The scattering length of the finite-range potential r²(1 − r³)² in the s wave, bounded by its Born series

In the continuum in three dimensions, H = −∇² + g v(r) (ħ = 1, mass ½), with v(r) = r²(1 − r³)² for r < 1 and v = 0 beyond. At zero energy and ℓ = 0 the radial function R approaches 1 − a/r. How tightly do N Born terms confine a at g = 200 and g = −16.5, and what changes with ℓ = 1?

Bounds are rounded outwards (lower ones down, upper ones up), as is the limit on the eigenvalues x, but coefficients in formulas go to the nearest. Percentages, except shares of μ, come from the printed numbers.

Expand R = Σ(−g)ⁿfₙ from the free solution f₀ = 1. Later orders are bounded and solve −fₙ₊₁″ − 2fₙ₊₁′/r = v fₙ with fₙ₊₁′(1) = −fₙ₊₁(1). Then a = m₀g − m₁g² + m₂g³ − …, with mₙ = fₙ₊₁(1).

v f₀ = r² − 2r⁵ + r⁸
f₁ = 9/140 − r⁴/20 + r⁷/28 − r¹⁰/110
m₀ = 9/220 ≈ 0.04090909
v f₁ = 9r²/140 − 9r⁵/70 − r⁶/20 + 9r⁸/140 + 19r⁹/140 − 201r¹²/1540 + 83r¹⁵/1540 − r¹⁸/110
f₂ = 26487/7330400 − 9r⁴/2800 + 9r⁷/3920 + r⁸/1440 − 9r¹⁰/15400 − 19r¹¹/18480 + 67r¹⁴/107800 − 83r¹⁷/471240 + r²⁰/46200
m₁ = 311/138600 ≈ 0.002243867
m₂ ≈ 0.0001242812, m₃ ≈ 6.888031×10⁻⁶, m₄ ≈ 3.817734×10⁻⁷, m₅ ≈ 2.116011×10⁻⁸, m₆ ≈ 1.172817×10⁻⁹

These are moments of a positive measure μ on the eigenvalues x of the Birman–Schwinger kernel K = √v (−∇²)⁻¹ √v, and a = ∫ g dμ/(1 + gx). Here Tr K = 9/140 ≈ 0.064286 and Tr K² = 81/26180 ≈ 0.0030940, which exceeds each x², so 0 < x < 1/17.9. For g > −17.9, Jensen's inequality for dμ shows that (9g/220)/(1 + 311g/5670) is below a for repulsion and above it for attraction. For x dμ it gives a ≤ 9g/220 − (311g²/138600)/(1 + 0.0553871g). For (1 − 17.9x)dμ, whose mean is (m₁ − 17.9m₂)/(m₀ − 17.9m₁) ≈ 0.0258565, it gives a ≥ 0.00138479g/(1 + 0.0258565g) + 0.0395243g/(1 + 10g/179). With m₀m₂ − m₁² ≈ 4.9291×10⁻⁸, m₀m₃ − m₁m₂ ≈ 2.9126×10⁻⁹ and m₁m₃ − m₂² ≈ 1.0010×10⁻¹¹, the two-point Gauss rule sharpens the first formula to (9g/220 + 0.000173433g²)/(1 + 0.0590895g + 0.000203082g²). Decimals are shown rounded, while these formulas, the Born sums and the bounds use unrounded ones. The tables use such rules for N moments, fixing nodes at the ends of the range as needed (Radau, Lobatto), and gaps are relative to a as found by direct integration.

At g = 200 the series diverges, its radius being below m₀/m₁ ≈ 18.23:
N | Born sum | lower | upper | gap
1 | 8.182 | 0.672 | 8.19 | 1040%
2 | −81.57 | 0.683 | 0.809 | 17%
3 | 912.7 | 0.694 | 0.751 | 7.9%
4 | −10110 | 0.7219 | 0.746 | 3.3%
5 | 112100 | 0.7221 | 0.72343 | 0.18%
6 | −1242000 | 0.723161 | 0.72340 | 0.033%
7 | 1.377×10⁷ | 0.723162 | 0.7231735 | 0.0016%
Direct integration (uncertified) gives 0.7231723, so the upper bound has 95% of the slack at N = 4. The hard sphere's a ≤ 1 beats the upper bound up to N = 1.

At g = −16.5 the sector has no bound state, since 16.5 < 17.9:
N | Born sum | lower | upper | gap
1 | −0.6750 | −8.64 | −0.67 | 102%
2 | −1.286 | −8.49 | −7.10 | 18%
3 | −1.844 | −8.38 | −7.769 | 7.8%
4 | −2.355 | −8.09 | −7.81684 | 3.5%
5 | −2.822 | −7.8219 | −7.8172448 | 0.060%
6 | −3.249 | −7.817344 | −7.817252688 | 0.0012%
Direct integration (uncertified) gives −7.817252729, so the four-term sum misses by 70% and the Gauss rule by 0.0053%.

With ℓ = 1, R approaches r − a/r², R/r = Σ(−g)ⁿfₙ, f₀ = 1 and −fₙ₊₁″ − 4fₙ₊₁′/r = v fₙ with fₙ₊₁′(1) = −3fₙ₊₁(1):
v f₀ = r² − 2r⁵ + r⁸
f₁ = 3/140 − r⁴/28 + r⁷/35 − r¹⁰/130
m₀ = 3/455 ≈ 0.006593407
v f₁ = 3r²/140 − 3r⁵/70 − r⁶/28 + 3r⁸/140 + r⁹/10 − 183r¹²/1820 + 4r¹⁵/91 − r¹⁸/130
f₂ = 32499/95295200 − 3r⁴/3920 + 3r⁷/4900 + r⁸/2464 − 3r¹⁰/18200 − r¹¹/1540 + 183r¹⁴/433160 − r¹⁷/7735 + r²⁰/59800
m₁ = 12267/136986850 ≈ 0.00008954874
m₂ ≈ 1.290028×10⁻⁶, m₃ ≈ 1.875812×10⁻⁸
Now Tr K = 3/140 ≈ 0.021429 and Tr K² = 531/2382380 ≈ 0.00022289, so 0 < x < 1/66. For g > −66, 0.00118966g/(1 + 0.00645044g) + 0.00540374g/(1 + g/66) ≤ a ≤ 3g/455 − 0.0000895487g²/(1 + 0.0144059g). At g = 200 that is 0.372 ≤ a ≤ 0.396, around the integrated 0.38369, a gap of 6.3% instead of 7.9%. The Gauss rule (3g/455 + 0.0000209884g²)/(1 + 0.0167648g + 0.0000320378g²) gives a ≥ 0.38303. Numerically, the largest x is 1/68.63 instead of 1/18.04, and its share of μ 92% instead of 99%.